Anticommutation bounds for Ising bonds with mixed axes in a field on a 14-site fragment of the square lattice

With Pauli matrices X, Y, Z on 14 sites, H is the sum of
2XᵢXⱼ on i–j = 1–2, 1–5, 5–11, 6–7, 8–9, 9–13, 11–12
2ZᵢZⱼ on i–j = 2–6, 3–9, 4–10, 6–12, 9–10, 10–14, 13–14
3YᵢYⱼ on i–j = 3–4, 5–6, 7–8
−Zᵢ on every site
Bound its lowest eigenvalue E₀.

Bounds, including those on the stars' eigenvalues, are rounded outwards (lower ones down, upper ones up). Percentages come from the printed bounds.

The 31 terms alone give E₀ ≥ −14×2 − 3×3 − 14×1 = −51. If strings P anticommute in pairs, (Σ cP)² = Σ c². Split H into such groups, and add up their minima:
  2X₁X₂ + 2Z₂Z₆ ≥ −√8
  2X₁X₅ + 3Y₅Y₆ − Z₅ ≥ −√14
  2X₅X₁₁ − Z₁₁ ≥ −√5
  2X₆X₇ + 3Y₇Y₈ − Z₇ ≥ −√14
  2X₈X₉ + 2Z₉Z₁₀ ≥ −√8
  2X₉X₁₃ + 2Z₁₃Z₁₄ ≥ −√8
  2X₁₁X₁₂ + 2Z₆Z₁₂ ≥ −√8
  2Z₄Z₁₀ + 3Y₃Y₄ ≥ −√13
  the 13 terms left, one by one, ≥ −15
So E₀ ≥ −4×√8 − 2×√14 − √5 − 2×2 − √13 − 11×1 ≥ −39.639.

Halving some terms between two groups does better:
  X₁X₂ + 2Z₂Z₆ ≥ −√5
  X₁X₂ − Z₂ ≥ −√2
  2X₁X₅ − Z₁ ≥ −√5
  X₅X₁₁ + 1.5Y₅Y₆ − Z₅ ≥ −√4.25
  X₅X₁₁ − Z₁₁ ≥ −√2
  X₆X₇ + 1.5Y₅Y₆ − Z₆ ≥ −√4.25
  X₆X₇ + 1.5Y₇Y₈ − Z₇ ≥ −√4.25
  X₈X₉ + 1.5Y₇Y₈ − Z₈ ≥ −√4.25
  X₈X₉ − Z₉ ≥ −√2
  X₉X₁₃ + 2Z₉Z₁₀ ≥ −√5
  X₉X₁₃ + 2Z₁₃Z₁₄ ≥ −√5
  X₁₁X₁₂ + 2Z₆Z₁₂ ≥ −√5
  X₁₁X₁₂ − Z₁₂ ≥ −√2
  2Z₃Z₉ + 1.5Y₃Y₄ ≥ −2.5
  2Z₄Z₁₀ + 1.5Y₃Y₄ ≥ −2.5
  the 6 terms left, one by one, ≥ −7
So E₀ ≥ −5×√5 − 4×√2 − 4×√4.25 − 2×2.5 − 2 − 5×1 ≥ −37.084.

Or split H into stars, each with the field on a site and half of each of its bonds. Their lowest eigenvalues are at least −2.237 for {1,2,11,12,13}, −2.501 for {3,4}, −2.693 for {5}, −3.501 for {6}, −2.062 for {7,8}, −3.606 for {9}, −4 for {10} and −3 for {14}, so E₀ ≥ −37.111.

From above, take a stabilizer state with Z₄ = Z₆ = Z₉ = Z₁₄ = +1 and X₁X₂ = X₁X₅ = X₅X₁₁ = X₁₁X₁₂ = Z₃Z₉ = Z₄Z₁₀ = Z₁₃Z₁₄ = Y₇Y₈ = −1. Then Z₉Z₁₀ = Z₄Z₁₀·Z₄·Z₉ = −1, Z₁₀Z₁₄ = Z₄Z₁₀·Z₄·Z₁₄ = −1, Z₃ = Z₃Z₉·Z₉ = −1 (frustrated), Z₁₀ = Z₄Z₁₀·Z₄ = −1 (frustrated) and Z₁₃ = Z₁₃Z₁₄·Z₁₄ = −1 (frustrated). The other 14 terms average 0, as each anticommutes with one of these (X₆X₇ with Z₆, X₈X₉ with Z₉, X₉X₁₃ with Z₉, Z₂Z₆ with X₁X₂, Z₆Z₁₂ with X₁₁X₁₂, Y₃Y₄ with Z₄, Y₅Y₆ with Z₆, Z₁ with X₁X₂, …). So E₀ ≤ −3 − 9×2 − 4×1 + 3×1 = −22.

A Lanczos vector on 16,384 states certifies E₀ ≤ −27.37720. Relative to that upper bound, the groups are 35% off, the stars 36% and the stabilizer state 20%. A moment bound minimizes ⟨H⟩ requiring only ⟨O†O⟩ ≥ 0, for O in the span of 1 and:
  the 42 single Paulis (145 moments after symmetry): E₀ ≥ −38.018, 39% off
  the 31 terms, knowing only which anticommute (Lovász): E₀ ≥ −36.051, 32% off
  the terms, with their true products (307 moments): E₀ ≥ −29.173, 6.6% off
  + all strings on a site or bond (1407 moments, 1 s): E₀ ≥ −27.637, 0.95% off
  + products of touching terms (1935 moments, 4 s): E₀ ≥ −27.439, 0.23% off

Uncertified means of each type of term:
term | Lovász | last relaxation | a ground state
XX | −0.587 | −0.546 | −0.534
ZZ | −0.874 | −0.792 | −0.797
YY | −0.553 | −0.596 | −0.593
Z | 0.759 | 0.239 | 0.243